The transverse-field Ising model on a polyhedron of 16 triangles and 1 quadrilateral, at Γ = 0.5

With Pauli matrices on 11 sites, H = C − Γ Σ Xᵢ and C = Σ J ZᵢZⱼ over 26 bonds:
J = −1 on the path 1–2–…–11, 1–4, 1–5, 2–5, 2–10, 2–11, 3–11, 4–7, 4–11, 5–7, 5–10, 6–8, 6–10, 7–9, 7–11, 8–10, 9–11
Bound the lowest energy E₀.

Bounds are rounded outwards (lower ones down, upper ones up), and the values g(b) are rounded down before they are summed. Errors come from the printed bounds.

C is least, −26, in 2 configurations, such as all up. So −26 − 11×0.5 = −31.5 ≤ E₀ ≤ −26. Give each site half of its bonds' energy, of size at most ½Σ|J|. Xᵢ anticommutes with that, so E₀ ≥ −2×√(0.5² + 1.5²) − 3×√(0.5² + 2²) − 2×√(0.5² + 2.5²) − 4×√(0.5² + 3²) ≥ −26.612.

No off-diagonal element is positive, so E₀ ≥ min Hψ/ψ over configurations, for any ψ > 0 (Barta). Take ψ = r^(C/2) with r = 0.6. If flipping site i raises C by 2bᵢ, then Hψ/ψ = Σ g(bᵢ) with g(b) = −b/2 − 0.5×0.6ᵇ, which is at least −3.024 at b = 6, −2.539 at 5, −2.065 at 4, −1.608 at 3, −1.18 at 2, −0.8 at 1, −0.5 at 0, −0.334 at −1, −0.389 at −2, −0.815 at −3, −1.859 at −4, −3.931 at −5, −7.717 at −6. The worst configuration at each value of C:
C | configurations | down spins of the worst | Hψ/ψ
−26 | 2 | {} | 4g(6) + 2g(5) + 3g(4) + 2g(3) ≥ −26.585
−20 | 4 | {1} | 3g(6) + 4g(4) + 3g(3) + g(−3) ≥ −22.971
−18 | 6 | {8} | 2g(6) + 2g(5) + 2g(4) + 2g(3) + 2g(2) + g(−4) ≥ −22.691
−16 | 4 | {2} | g(6) + g(5) + 6g(4) + 2g(1) + g(−5) ≥ −23.484
−14 | 22 | {5} | g(6) + 4g(4) + 3g(3) + g(2) + g(1) + g(−6) ≥ −25.805
−12 | 20 | {1,6} | g(6) + 3g(4) + 3g(3) + 2g(2) + g(−3) + g(−4) ≥ −19.077
−10 | 48 | {6,9} | 2g(5) + 2g(4) + 2g(3) + 2g(2) + g(0) + 2g(−4) ≥ −19.002
−8 | 64 | {3,5} | 5g(4) + g(2) + 3g(1) + g(−3) + g(−6) ≥ −22.437
−6 | 132 | {5,8} | g(6) + 3g(3) + 3g(2) + g(1) + g(0) + g(−4) + g(−6) ≥ −22.264
−4 | 220 | {2,7} | g(4) + g(3) + 5g(2) + 2g(1) + g(−5) + g(−6) ≥ −22.821
−2 | 254 | {7,10} | 4g(3) + 2g(2) + 3g(0) + 2g(−6) ≥ −25.726
0 | 340 | {3,5,8} | g(4) + 3g(2) + 3g(1) + g(0) + g(−3) + g(−4) + g(−6) ≥ −18.896
2 | 318 | {2,4,6} | g(4) + 4g(2) + g(0) + 2g(−1) + g(−4) + 2g(−5) ≥ −17.674
4 | 300 | {1,7,10} | g(3) + g(2) + 2g(1) + 4g(0) + g(−3) + 2g(−6) ≥ −22.637
6 | 202 | {1,2,3,4,6,7,9,10} | 4g(1) + 4g(0) + g(−4) + 2g(−6) ≥ −22.493
8 | 72 | {1,2,4,6,7,9,10} | g(1) + 4g(0) + 3g(−1) + 2g(−4) + g(−6) ≥ −15.237
10 | 40 | {1,3,7,10} | 5g(0) + 2g(−1) + 2g(−3) + 2g(−6) ≥ −20.232
So Barta's bound is E₀ ≥ −26.585.

The eigenvector certifies −26.31032 ≤ E₀ ≤ −26.31031. It has mean X ≈ 0.11, and weight ≈ 0.96 on the 2 minima of C. Optimized Barta and Rayleigh bounds, with sizes counted after symmetry, and errors from that upper end relative to the 0.31031 that it gains below −26:
  log ψ ∝ C (1 parameter): −26.567 (83%) and −26.240 (23%)
  a weight per bond (9 parameters): −26.346 (12%) and −26.274 (12%)
  + ZᵢZⱼ at distance 2 (22 parameters): −26.3189 (2.8%) and −26.3048 (1.8%)
  + all ZᵢZⱼ (24 parameters): −26.3169 (2.1%) and −26.3056 (1.5%)
  + any function of each bᵢ (40 parameters, 0.6 s): −26.31040 (0.029%) and −26.31027 (0.013%)
Minimizing ⟨H⟩ subject only to ⟨O†O⟩ ≥ 0 needs no enumeration. It gives −26.348 (12%; 78 moments) with O spanned by 1 and single Paulis, −26.348 (12%; 206 moments) with bond ZZ too and −26.31046 (0.048%; 1539 moments, 3 s) with all bond strings.

The two simple lower bounds at other fields, each retuned:
Γ | anticommutation ≥ | r | Barta ≥ | E₀ ≤
0.25 | −26.16 | 0.53 | −26.18 | −26.07
1 | −28.35 | 0.677 | −27.94 | −27.24
3 | −42.31 | 0.8343 | −40.32 | −37.39
10 | −113.20 | 0.9487 | −111.94 | −110.72